Is there a gap in a chain of 3 species with biased exchange?

Each site of an infinite chain has the states |0⟩, |1⟩, |2⟩, and H = Σhᵢ, where hᵢ acts on 2 consecutive sites as P₁, the projector on
P₁: 3|12⟩ − |21⟩
Bound Δ, the infimum of the positive spectrum over all finite defects and domain walls between zero-energy states.

All bounds are rounded outwards (lower ones down, upper ones up). The percentage after “at least” comes from the printed bounds, and is rounded down.

The moves conserve the counts N(1) and N(2). Up to period 3, the repeating patterns on which no term acts are 0, 1, 2, 01, 02, 001, 002, 011 and 022.

Upper bounds. H maps a finite defect in such patterns only to other shapes and positions of it, and any positive level among these is at least Δ (z is the Bloch phase per step, tried at ±1). A search of hundreds of defects for low levels gave these examples:
- …000 12 000… and …000 21 000… form a closed class, which stays in place. On it 10H = [[9,−3], [−3,1]]. Here there is 1 zero mode, and the next level is 1.
- …000 112 000…, …000 121 000… and …000 211 000… form a closed class, which stays in place. On it 10H = [[9,−3,0], [−3,10,−3], [0,−3,1]]. Here there is 1 zero mode, and the next level is 7/10.
- …111 2 111… only hops, in steps of 1. On it 10H = 10 − 3z − 3z⁻¹. At z = 1 this is 2/5.

On 3 sites, h₁+h₂ splits the strings on which it acts into connected classes:
012 021 (and 1 more with this spectrum): [[9,−3], [−3,1]]/10, eigenvalues 0, 1
112 121 211 (and 1 more with this spectrum): [[9,−3,0], [−3,10,−3], [0,−3,1]]/10, eigenvalues 0, 7/10, 13/10

On 4 sites, h₁+h₂+h₃ has these classes:
0012 0021 (and 6 more with this spectrum): [[9,−3], [−3,1]]/10, eigenvalues 0, 1
0112 0121 0211 (and 3 more with this spectrum): [[9,−3,0], [−3,10,−3], [0,−3,1]]/10, eigenvalues 0, 7/10, 13/10
1112 1121 1211 2111 (and 1 more with this spectrum): [[9,−3,0,0], [−3,10,−3,0], [0,−3,10,−3], [0,0,−3,1]]/10, characteristic polynomial x(x − 1)(50x² − 100x + 41), eigenvalues 0, (10 − 3√2)/10, 1, (10 + 3√2)/10
1122 1212 1221 2112 2121 2211: [[9,−3,0,0,0,0], [−3,19,−3,−3,0,0], [0,−3,10,0,−3,0], [0,−3,0,10,−3,0], [0,0,−3,−3,11,−3], [0,0,0,0,−3,1]]/10, characteristic polynomial x(x − 1)(50x² − 100x + 41)(50x² − 150x + 91), eigenvalues 0, (10 − 3√2)/10, (15 − √43)/10, 1, (10 + 3√2)/10, …

Lower bounds. Let εₘ be the least nonzero level of m consecutive terms with open ends. Terms more than 1 apart commute, so their products are ≥ 0, and ‖h‖ ≤ 1. Squaring the block and adding its translates, as Knabe did, then gives Δ ≥ (mεₘ − 1)/(m − 1). A semidefinite program also finds a γ for which H² − γH splits into positive m-term pieces and positive distant products, so Δ ≥ γ.
m | largest matrix | εₘ ≥ | in the class of | Knabe | unknowns in the program | γ | seconds
2 | 3 | 7/10 | 112 | 2/5 | 1 | 0.400000 | 0.01
3 | 6 | 0.5757 | 1112 | 0.363 | – | not run | <0.01
4 | 10 | 0.5145 | 11112 | 0.352 | – | not run | 0.01
5 | 20 | 0.4803 | 111112 | 0.350 | – | not run | 0.03
6 | 35 | 0.4594 | 1111112 | 0.351 | – | not run | 0.06
7 | 70 | 0.4456 | 11111112 | 0.3532 | – | not run | 0.2

A short certificate, checked exactly, is M = {h₁,h₂} + (3/10)h₁ + (3/10)h₂ ≥ 0, with h² = h. The anticommutators have total weight 1 at distance 1, as in H², and farther terms commute and have products ≥ 0. So the translates of M add up to at most H² − (2/5)H, and Δ ≥ 2/5. On each class of connected states on which a term acts, M is
012 021 (and 1 more with this spectrum): [[27,−9], [−9,3]]/100, eigenvalues 0, 3/10
112 121 211 (and 1 more with this spectrum): [[27,−36,9], [−36,48,−12], [9,−12,3]]/100, eigenvalues 0 (×2), 39/50

The certificate meets the last defect's level, so Δ = 2/5 exactly. The level ε₇ exceeds Δ by at least 11%.